A one-dimensional cluster A₂B with contact forces

The real line holds two bosons A of mass 2 and one particle B of mass 1. H = Σpᵢ²/2mᵢ + Σgᵢⱼδ(xᵢ − xⱼ) over three pairs (ħ = 1), where g(AA) = −1 and g(AB) = −4. Is A₂B stable, and where is the bottom E of its spectrum?

Decimal bounds, including those on the margin of stability, are rounded outwards (lower ones down, upper ones up). Percentages come from the printed bounds.

A pair of reduced mass μ has the cusp exp(−κ|x|), with κ = −μg: κ(AA) = 1 × 1 = 1 and κ(AB) = 4 × 2/3 = 8/3. So A₂ is bound at −½ × 1 × 1 = −1/2 and AB is bound at −½ × 8/3 × 4 = −16/3.

Hall–Post: the internal kinetic energy is the sum of the pairs' relative ones with weights (mᵢ + mⱼ)/5, and each weight divides that pair's energy. That gives E ≥ −(1/2)/(4/5) − 2 × (16/3)/(3/5) = −1325/72 ≥ −18.4028.

Barta: E is at least the least Hψ/ψ of any positive ψ. The product ψ of the three cusps cancels every δ, and decays in each gap at the rate a = Σκ of the pairs spanning it. With vᵢ = −∂ᵢ ln ψ/mᵢ, the two orderings up to reflection have
ordering | a | v | Hψ/ψ = −Σ½mv² | probability
AAB | 11/3, 16/3 | −11/6, −5/6, 16/3 | −121/36 − 25/36 − 128/9 = −329/18 | 11/19
ABA | 11/3, 11/3 | −11/6, 0, 11/6 | −121/36 − 121/36 = −121/18 | 8/19
The least value, in AAB, proves E ≥ −329/18 ≥ −18.2778. The probabilities go as 1/Πa, halved for ABA with no separate mirror image, and averaging gives E ≤ −1529/114 ≤ −13.4122.

The v need not be a gradient. Squaring ∂ᵢ + mᵢvᵢ proves E ≥ −max Σ½mv² whenever the separation speeds of two neighbours, before and after their exchange, add up to at least −2g: 2 for AA and 8 for AB. The optimum rounds to this, with v reversed and negated in mirror images.
ordering | v | Σ½mv²
AAB | −1.67, −0.67, 4.67 | 14.14225
ABA | −2.66, 0, 2.66 | 14.1512
In AAB, for instance, AA has 2 × 1 = 2 and AB has 5.34 + 2.66 = 8 with ABA. Hence E ≥ −14.1512.

For an upper bound, let the rate in a gap depend freely on the two groups that it separates: a = 4.2 for A–AB and 4.9 for B–A₂.
ordering | probability | v | Σ½mv² | contacts Σga
AAB | 0.6316 | −2.1, −0.35, 4.9 | 16.54 | −4.2 − 19.6 = −23.8
ABA | 0.3684 | −2.1, 0, 2.1 | 8.820 | −16.8 − 16.8 = −33.6
The unrounded entries give E ≤ −13.7163, and sums of 3, 8 and 24 such functions, with identical particles told apart and then symmetrized, give −13.8112, −13.8434 and −13.8483 (0.59 s).

Against E ≤ −13.8483, relative gaps are 33% for Hall–Post, 32% for Barta and 2.1% for the unrounded v, whose bound is −14.1450 (6 ms). Uncertified, the optimum's multipliers (and the trial state) give probability 0.695 (0.650) to AAB and 0.305 (0.350) to ABA, while ⟨δ⟩ is 2.32 (2.54) for AA and 3.25 (3.15) for AB.

Thresholds are −16/3 for A + AB and −1/2 for B + A₂. So A₂B is stable, by at least 8.5149 and at most 8.8117, against A + AB.